Weighted clusters for the spin-1 Heisenberg model in a field on the ruby lattice, J = (1, 0.4), h = 1.5

Spins 1 sit on the infinite ruby lattice (3.4.6.4). Its 2D cell has six sites (A1 to A6), and A4(0,1) is A4 shifted by (0,1) cells. Each cell's twelve bonds form two symmetry classes:
class 1, J₁ = 1: A1–A3, A1–A6, A2–A4, A2–A5, A3–A6, A4–A5 (making triangles)
class 2, J₂ = 0.4: A1–A2, A1–A4(0,1), A2–A3(−1,0), A3–A5(0,1), A4–A6(−1,0), A5–A6 (making hexagons)
H = Σ J Sᵢ·Sⱼ − h Σ Sᶻᵢ counts each bond once, with h = 1.5 and ħ = 1. Bound the ground-state energy per site, e.

Bounds are rounded outwards (lower ones down, upper ones up). Gaps and percentages come from the printed numbers.

Let c₁, c₂ be the means of ⟨S·S⟩ over each class and m that of ⟨Sᶻ⟩ over the sites. Then e = c₁ + 0.4 c₂ − 1.5 m. Let each bond take the field (15/28)|J| from each end. One bond has S·S = −2, −1, 1 at total spin 0, 1, 2, and its lowest levels there are −2, −43/28, −1/14 in class 1; −0.8, −43/70, −1/35 in class 2. Term by term, e ≥ −2 − 0.8 = −2.8000.

Any state bounds e from above. These repeat a unit along the given cell vectors, perhaps with commuting or disjoint gates on top, so that interval arithmetic can evaluate them on the infinite lattice.
optimized unit | repeated by | e ≤
18 unentangled spins | (1,1) (1,−2) | −1.1445
18 spins with 36 commuting gates exp(−iθSᶻSᶻ), one a bond, in local axes | (1,1) (1,−2) | −1.2984
two 9-site clusters | (1,1) (1,−2) | −1.3150
two 9-site clusters joined by six 3-site gates | (1,1) (1,−2) | −1.3366

For Anderson's cluster bound, spread one cell's total couplings, 6 for c₁, 2.4 for c₂ and −9 for m, over the matching terms in a cluster, to make an operator W. Averaged over its symmetry copies, ⟨W⟩ = 6e in the ground state, so e ≥ λ/6 for its lowest eigenvalue λ. The weights can be tuned, and other terms added with weights that cancel over equivalent places, since neither changes that average. These are five of 33 clusters tried with tuned weights, each the best trade-off of bound and simplicity in its size range, except IV, picked as a weaker contrast:
I, A1 with its four neighbours: A1, A3, A6, A2, A4(0,1)
II, a square with two of its six neighbours: A1, A2, A5, A6, A3, A4
III, A1 with two of its four neighbours and four further sites: A1, A3, A6, A2(1,0), A4(1,0), A5, A5(0,1)
IV, A1 with two of its four neighbours and four further sites: A1, A3, A6, A5, A5(0,1), A3(0,−1), A6(0,1)
V, a class-1 triangle with its six neighbours: A1, A3, A6, A2, A5, A2(1,0), A4(1,0), A4(0,1), A5(0,1)

The table has certified lower bounds on e, with the number of free weights in brackets. The gap is from a row's best bound to the best trial state's energy, relative to that energy's magnitude, 1.3366.
cluster | sites | bonds by class | equal weights | tuned weights | added one- and two-site terms | added three-site terms | gap | seconds
I | 5 | 3+2 | −1.9259 | −1.4977 (3) | −1.4810 (12) | −1.4777 (16) | 11% | 1
II | 6 | 6+2 | −1.6482 | −1.4820 (2) | −1.4780 (8) | −1.4765 (12) | 10% | 2
III | 7 | 4+4 | −1.8795 | −1.4561 (6) | −1.4436 (36) | −1.4237 (114) | 6.5% | 14
IV | 7 | 3+4 | −1.7404 | −1.5185 (5) | −1.5046 (21) | −1.5026 (29) | 12% | 4
V | 9 | 6+6 | −1.7347 | −1.4294 (2) | −1.4237 (9) | not run | 6.5% | 23
On III, tuned weights close 78% of the gap from −1.8795, added one- and two-site terms 2.3% and added three-site terms 3.7%. The 6 sites of II beat the 7 of IV by 0.0261.

Number the sites of V from 1 to 9. Each row's terms share its weight evenly.
for | terms | equal weight | mean in a ground state of that W | tuned weight
c₁ | 1–2, 1–3, 2–3 | 3 | −0.711 | 5.9
c₁ | 4–5, 6–7, 8–9 | 3 | −1.433 | 0.1
c₂ | 1–4, 1–8, 2–6, 2–9, 3–5, 3–7 | 2.4 | −0.823 | 2.4
m | 1, 2, 3 | −3 | 0.181 | −7.5
m | 4, 5, 6, 7, 8, 9 | −6 | 0.243 | −1.5
Equal weights let c₁ be −1.433 on 4–5 but −0.711 on the equivalent 1–2. Tuning gives these two terms the weights 0.033 and 2.0, and both means become −0.661 in a mixture of the tuned W's lowest states. For total Sᶻ = 0, 1, 2, 3, 4, W's lowest levels are −8.4722, −8.5444, −8.5774, −8.5738, −8.4747, and no other sector goes below the least of them. With these rounded weights, interval Cholesky factorization proves W ≥ −8.5775, so e ≥ −1.4296. The table's −1.4294 comes from a separate certificate, with the weights tuned to seven decimals.

That optimum still tells apart operators that the lattice makes equivalent. Added terms equalize the set below, the best of up to four tried, using one of the seven further free weights.
added terms | mean beforehand | weight
(Sᶻ₁)², (Sᶻ₂)², (Sᶻ₃)² | 0.678 | 0.43
(Sᶻ₄)², (Sᶻ₅)², (Sᶻ₆)², (Sᶻ₇)², (Sᶻ₈)², (Sᶻ₉)² | 0.553 | −0.43
The five earlier weights are now 5.89, 0.11, 2.4, −7.41, −1.59. With this rounding, W ≥ −8.5456, so e ≥ −1.4243, a gain of 0.0053. The table's −1.4237 comes from a separate certificate, with all nine free weights tuned to seven decimals.

The best lower bound is the table's entry for III with added three-site terms, whose certificate isn't printed. So −1.4237 ≤ e ≤ −1.3366, which is 0.1921 to 0.2792 below the unentangled state's −1.1445.
uncertified mean | optimum of cluster III | best trial state | difference × coefficient in e
c₁ | −0.6650 | −0.6065 | 0.0585
c₂ | −0.9603 | −0.8118 | 0.0594
m | 0.2497 | 0.2703 | −0.0309
The last column adds up to 0.0870, which differs from cluster III's gap of 0.0871 owing to rounding.

Retuning cluster III, without added terms, at other values of h gives these bounds, beside its uncertified means:
h | e ≥ | c₁ | c₂ | m
0 | −1.2587 | −0.83 | −1.06 | 0.00
0.5 | −1.2805 | −0.81 | −1.08 | 0.09
1 | −1.3470 | −0.75 | −1.05 | 0.18
2 | −1.6092 | −0.56 | −0.88 | 0.35
2.5 | −1.8071 | −0.43 | −0.77 | 0.43
3.5 | −2.3525 | 0.09 | −0.16 | 0.68
Used as a trial state at another h, the original ground state has energy e + (−m)(h − 1.5), which can't be below that row's bound. Since e ≤ −1.3366, h = 2.5 gives m ≤ (−1.8071 + 1.3366)/(−1) ≤ 0.471 and h = 0.5 gives m ≥ (−1.2805 + 1.3366)/1 ≥ 0.056.